Borromean windows of AAAAB and its parts, in hollow wells

Particles move in the three-dimensional continuum at zero total momentum, with H = Σkᵢpᵢ² + gΣxᵢⱼ v(rᵢⱼ), p = −i∇ and v(r) = −r² exp(−r). Here k = ħ²/2m is 1 for A and 1/5 for B, and x is 0 for AA and 1 for AB. Like particles are bosons. For AAB, AAAB and AAAAB, numbered as written, bound the critical g above which H has negative spectrum. Which can be bound while none of their parts is?

Bounds are rounded outwards (lower ones down, upper ones up). The table's ratios come from the printed bounds, and are also rounded outwards.

Counting nodes at zero energy shows that p² + gv first binds at g₀ ∈ [0.21685, 0.21686]. So a pair binds at g₀(kᵢ + kⱼ)/x, which is in [0.2602, 0.2603] for AB.
If the kinetic energy T is at least Σaᵢⱼpᵢⱼ², with each pᵢⱼ conjugate to rᵢⱼ, then H ≥ 0 for g ≤ g₀ min(a/x). The naive shares (kᵢ + kⱼ)/(number of bodies − 1) drop each pair's overall motion, and Hall and Post's (kᵢ + kⱼ)(mᵢ + mⱼ)/Σm do not. Better still, take a simplex with squared edges Dᵢⱼ, put (Dⱼₗ − Dᵢₗ)/2Dᵢⱼ of each spectator's pₗ into pᵢⱼ, match T whenever pᵢ = −pⱼ and the rest vanish, and tune D until a is nearly proportional to x. Shares and their equations are exact rationals, used unrounded, and decimals of a/x are rounded down. In the other direction, a trial state has negative energy above g = ⟨T⟩/⟨−Σxv⟩.

AAB. For AB, the naive a/x = 3/5 gives 0.1301, and Hall and Post's 36/35 gives 0.2230. Edges D₁₂ = 64 and D₁₃ = 35 give p₁₂ = (p₁ − p₂)/2 and p₁₃ = (p₁ − p₃)/2 − (29/70)p₂. Matching needs
a₁₂ + (2048/1225) a₁₃ = 2
(1/4) a₁₂ + (1234/1225) a₁₃ = 6/5
so T = (26/1805) p₁₂² + (1715/1444) (p₁₃² + p₂₃²). Now a/x ≥ 1.187, and nothing binds up to 0.2574. A Gaussian with ⟨r²⟩ ≈ (103, 56.1) has ⟨T⟩ ≤ 0.09566 and ⟨Σxv⟩ ≤ −0.2545, so its energy is negative from g = 0.3759.

AAAB. For AB, the naive a/x = 2/5 gives 0.0867, and Hall and Post's 9/10 gives 0.1951. Edges D₁₂ = 79 and D₁₄ = 43 give p₁₂ = (p₁ − p₂)/2 and p₁₄ = (p₁ − p₄)/2 − (18/43)(p₂ + p₃). Matching needs
(3/2) a₁₂ + 1.6877 a₁₄ ≈ 2
(1/2) a₁₂ + 1.0133 a₁₄ ≈ 1.2
so T ≈ 0.00192 (p₁₂² + p₁₃² + p₂₃²) + 1.183 (p₁₄² + p₂₄² + p₃₄²). Now a/x ≥ 1.183, and nothing binds up to 0.2565. A Gaussian with ⟨r²⟩ ≈ (103, 56.1) has ⟨T⟩ ≤ 0.1427 and ⟨Σxv⟩ ≤ −0.3818, so its energy is negative from g = 0.3738.

AAAAB. For AB, the naive a/x = 3/10 gives 0.0650, and Hall and Post's 4/5 gives 0.1734. Edges D₁₂ = 35 and D₁₅ = 19 give p₁₂ = (p₁ − p₂)/2 and p₁₅ = (p₁ − p₅)/2 − (8/19)(p₂ + p₃ + p₄). Matching needs
2 a₁₂ + 1.6967 a₁₅ ≈ 2
(3/4) a₁₂ + 1.0187 a₁₅ ≈ 1.2
so T ≈ 0.001811 (p₁₂² + p₁₃² + p₁₄² + p₂₃² + p₂₄² + p₃₄²) + 1.177 (p₁₅² + p₂₅² + p₃₅² + p₄₅²). Now a/x ≥ 1.176, and nothing binds up to 0.2550. A Gaussian with ⟨r²⟩ ≈ (103, 56.1) has ⟨T⟩ ≤ 0.1892 and ⟨Σxv⟩ ≤ −0.5090, so its energy is negative from g = 0.3718.

Sums of correlated Gaussians (their number and time in brackets) give upper bounds. A cluster also has negative spectrum once any part of it does, which gives the better upper bound 0.2603 for AAB (from AB), 0.2603 for AAAB (from AB) and 0.2603 for AAAAB (from AB). The last column is the critical g relative to the g at which one of the cluster's pairs first binds, so it is at most 1.
cluster | critical g ≥ | ≤, small basis | ≤, large basis | ratio
AAB | 0.2574 | 0.2608 (8, 0.2 s) | 0.2616 (32, 1.8 s) | [0.988, 1.000]
AAAB | 0.2565 | 0.2656 (6, 0.3 s) | 0.2606 (28, 5.3 s) | [0.985, 1.000]
AAAAB | 0.2550 | 0.2653 (6, 1.2 s) | 0.2606 (28, 34 s) | [0.979, 1.000]
For AAB no window below the pair's 0.2602 is proved. For AAAB no window below the pair's 0.2602 is proved. For AAAAB no window below the pair's 0.2602 is proved.